Moment hierarchy for the spin-1/2 Heisenberg model on a planar tiling (3³; 3⁶; 3⁸), J = (−1, 0.5, 0.5)

Spins 1/2 sit on an infinite planar tiling with the polygons (3³; 3⁶; 3⁸) around its vertices. Its 2D cell has six sites (A1 to A3, B, C1, C2), and A2(1,−1) is A2 shifted by (1,−1) cells. Each cell's 18 bonds form three symmetry classes:
class 1, J₁ = −1: A1–A2, A1–A2(1,−1), A1–A3, A1–A3(0,−1), A2–A3, A2–A3(−1,0) (making a connected net)
class 2, J₂ = 0.5: A1–C1(0,−1), A1–C2, A2–C1(−1,0), A2–C2, A3–C1, A3–C2 (making a connected net)
class 3, J₃ = 0.5: A1–B, A1–B(1,0), A2–B, A2–B(0,1), A3–B(1,0), A3–B(0,1) (making a connected net)
H = Σ J Sᵢ·Sⱼ counts each bond once, with ħ = 1. Bound the ground-state energy per site, e.

Bounds and proved ranges are rounded outwards (lower ends down, upper ends up), and a tiny safety margin can shift even round values. Gaps and percentages come from the printed numbers.

Let c₁, c₂, c₃ be the means of ⟨S·S⟩ over each class. Then e = −c₁ + 0.5 c₂ + 0.5 c₃. Adding angular momenta shows −c₁ ≥ −1/4 on a bond and 2c₂ + 2c₃ ≥ −3/2 on a four-arm star (A1, B, C2, B(1,0), C1(0,−1)). Multiplying by 1 and 0.25 and summing gives e ≥ −0.6250.

Any state bounds e from above. These repeat a unit along the given cell vectors, perhaps with commuting or disjoint gates on top, so that interval arithmetic can evaluate them on the infinite lattice.
optimized unit | repeated by | e ≤
six unentangled spins | (1,0) (0,1) | −0.5 + 10⁻⁶
six spins with 18 commuting gates exp(−iθSᶻSᶻ), one a bond, in local axes | (1,0) (0,1) | −0.5450
one 16-site and two 1-site clusters | (1,1) (1,−2) | −0.5329
one 16-site and one 8-site cluster joined by five 4-site gates | (2,−2) (1,1) | −0.5447

The matrix ⟨P†Q⟩ over any list of operators is positive semidefinite in every state. A ground state averaged over symmetries keeps its energy, so entries can be equated under translations and 12 point operations, and many vanish or coincide by spin symmetries and time reversal. Optimizing over the remaining entries, or moments, is a semidefinite program, whose dual certificate is verified in interval arithmetic. Lists are centred on A1, B and C1, with 1 included, and reach is the sum of an operator's sites' distances from the centre, in bonds. For example, with A1, A2, C2 as sites 0 to 2, the matrix's real part, summed over components, includes
P \ Q | S₀ | S₁ | S₂ | iS₀×S₁ | iS₀×S₂
S₀ | 3/4 | c₁ | c₂ | −c₁ | −c₂
S₁ | c₁ | 3/4 | c₂ | c₁ | 0
S₂ | c₂ | c₂ | 3/4 | 0 | c₂
iS₀×S₁ | −c₁ | c₁ | 0 | 3/8 − (1/2)c₁ | (1/2)c₂
iS₀×S₂ | −c₂ | 0 | c₂ | (1/2)c₂ | 3/8 − (1/2)c₂

rung | operators added (how many at each centre) | moments | e ≥ | relative gap to −0.5450 | uncertified c₁, c₂, c₃ | seconds
1 | Sᵢ to reach 1 (9+7+4) | 11 | −1.5001 | 175% | 0.75, −0.75, −0.75 | <0.1
2 | Sᵢ to reach 3 (51+49+37) | 66 | −1.5001 | 175% | 0.75, −0.75, −0.75 | <0.1
3 | Sᵢ·Sⱼ on bonds to reach 4 (60+60+36) | 218 | −0.6419 | 18% | 0.25, −0.42, −0.37 | 0.1
4 | Sᵢ×Sⱼ on bonds to reach 3 (40+42+21) | 398 | −0.5806 | 6.5% | 0.24, −0.37, −0.32 | 0.3
5 | rank-2 SᵢSⱼ on bonds to reach 3 (40+42+21) | 398 | −0.5806 | 6.5% | 0.24, −0.37, −0.32 | 0.3
6 | products of spins two steps apart to reach 2 (102+81+36) | 988 | −0.5696 | 4.5% | 0.24, −0.36, −0.31 | 1
7 | three-spin products to reach 2 (112+60+12) | 1335 | −0.5679 | 4.2% | 0.24, −0.35, −0.31 | 3
8 | Sᵢ to reach 6 (181+181+154); Sᵢ×Sⱼ on bonds to reach 4 (60+60+36); rank-2 SᵢSⱼ on bonds to reach 4 (60+60+36) | 4385 | −0.5643 | 3.5% | 0.23, −0.35, −0.31 | 50
Rank 2 is the symmetric traceless part of the tensor product, and pairs two steps apart get all three products. Three-spin products live on connected triples, as Sᵢ(Sⱼ·Sₖ) and Sᵢ·(Sⱼ×Sₖ). The levels of a four-arm star require 2c₂ + 2c₃ ≥ −1.5, but rungs 1, 2 and 3 have −3.00, −3.00 and −1.58. Rung 4 has −1.38.

Starting from rung 7's −0.5679, each group of operators is either dropped or extended by one shell, and the extensions' gains were used to choose rung 8:
operators | e ≥ if dropped | next reach (how many) | moments | e ≥ if extended
Sᵢ | −0.5737 | 4 (85+85+67) | 2064 | −0.5662
Sᵢ·Sⱼ on bonds | −0.5681 | 5 (102+96+66) | 1646 | −0.5679
Sᵢ×Sⱼ on bonds | −0.5713 | 4 (60+60+36) | 1641 | −0.5677
rank-2 SᵢSⱼ on bonds | −0.5679 | 4 (60+60+36) | 1641 | −0.5679
products of spins two steps apart | −0.5731 | 3 (240+189+99) | 2513 | −0.5671
three-spin products | −0.5696 | 3 (248+204+76) | 2505 | −0.5670
Dropping Sᵢ costs most, 0.0058 or 25% of that rung's gap. Of the extensions that were run, that of Sᵢ gains most, 0.0017 or 7.4% of that rung's gap. Adding Sᵢ·Sⱼ on bonds gained 0.8582 at first, but only 0.0002 of that is lost by dropping them now.

Rung 8 raises the −0.6250 worked out above to −0.5643, with a separate certificate that isn't printed. So −0.5643 ≤ e ≤ −0.5450, which is 0.0450 to 0.0643 below the unentangled state's −0.5. Quantum Monte Carlo on 864 sites at temperature 1/40 gives an uncertified −0.5560 ± 0.0001, 43% of the way from the lower bound to the upper. Minimizing and maximizing a mean under rung 7 and e ≤ −0.5450 bounds it too.
symmetry-averaged mean | rung 8, uncertified | best trial state | proved range
c₁ | 0.234 | 0.234 | ≥ 0.202
c₂ | −0.351 | −0.326 | −0.389 to −0.281
c₃ | −0.308 | −0.295 | −0.327 to −0.248
S·S on A1–C1 (2 steps) | −0.237 | not run | −0.296 to −0.153
S·S on A1–A2(1,0) (2 steps) | 0.218 | not run | ≥ 0.138
S·S on A1–C2(1,0) (3 steps) | −0.219 | not run | −0.311 to −0.070
S·S on A1–C2(0,1) (3 steps) | −0.216 | not run | not run
S·S on A1–C1(−1,1) (4 steps) | −0.209 | not run | not run

At other values of the spin S, rung 7 and a state with commuting gates, its repeating unit and angles chosen afresh for each row, give these bounds, beside the rung's uncertified means, all divided by S²:
S | e/S² ≥ | e/S² ≤ | relative gap | c₁ | c₂ | c₃ | S·S on A1–C1
1 | −2.1254 | −2.0854 | 1.9% | 0.97 | −1.19 | −1.11 | −0.99
3/2 | −2.0810 | −2.0559 | 1.2% | 0.98 | −1.12 | −1.07 | −0.99
2 | −2.0598 | −2.0416 | 0.89% | 0.99 | −1.09 | −1.06 | −1.00
5/2 | −2.0474 | −2.0331 | 0.70% | 0.99 | −1.07 | −1.04 | −1.00
3 | −2.0392 | −2.0275 | 0.58% | 0.99 | −1.06 | −1.04 | −1.00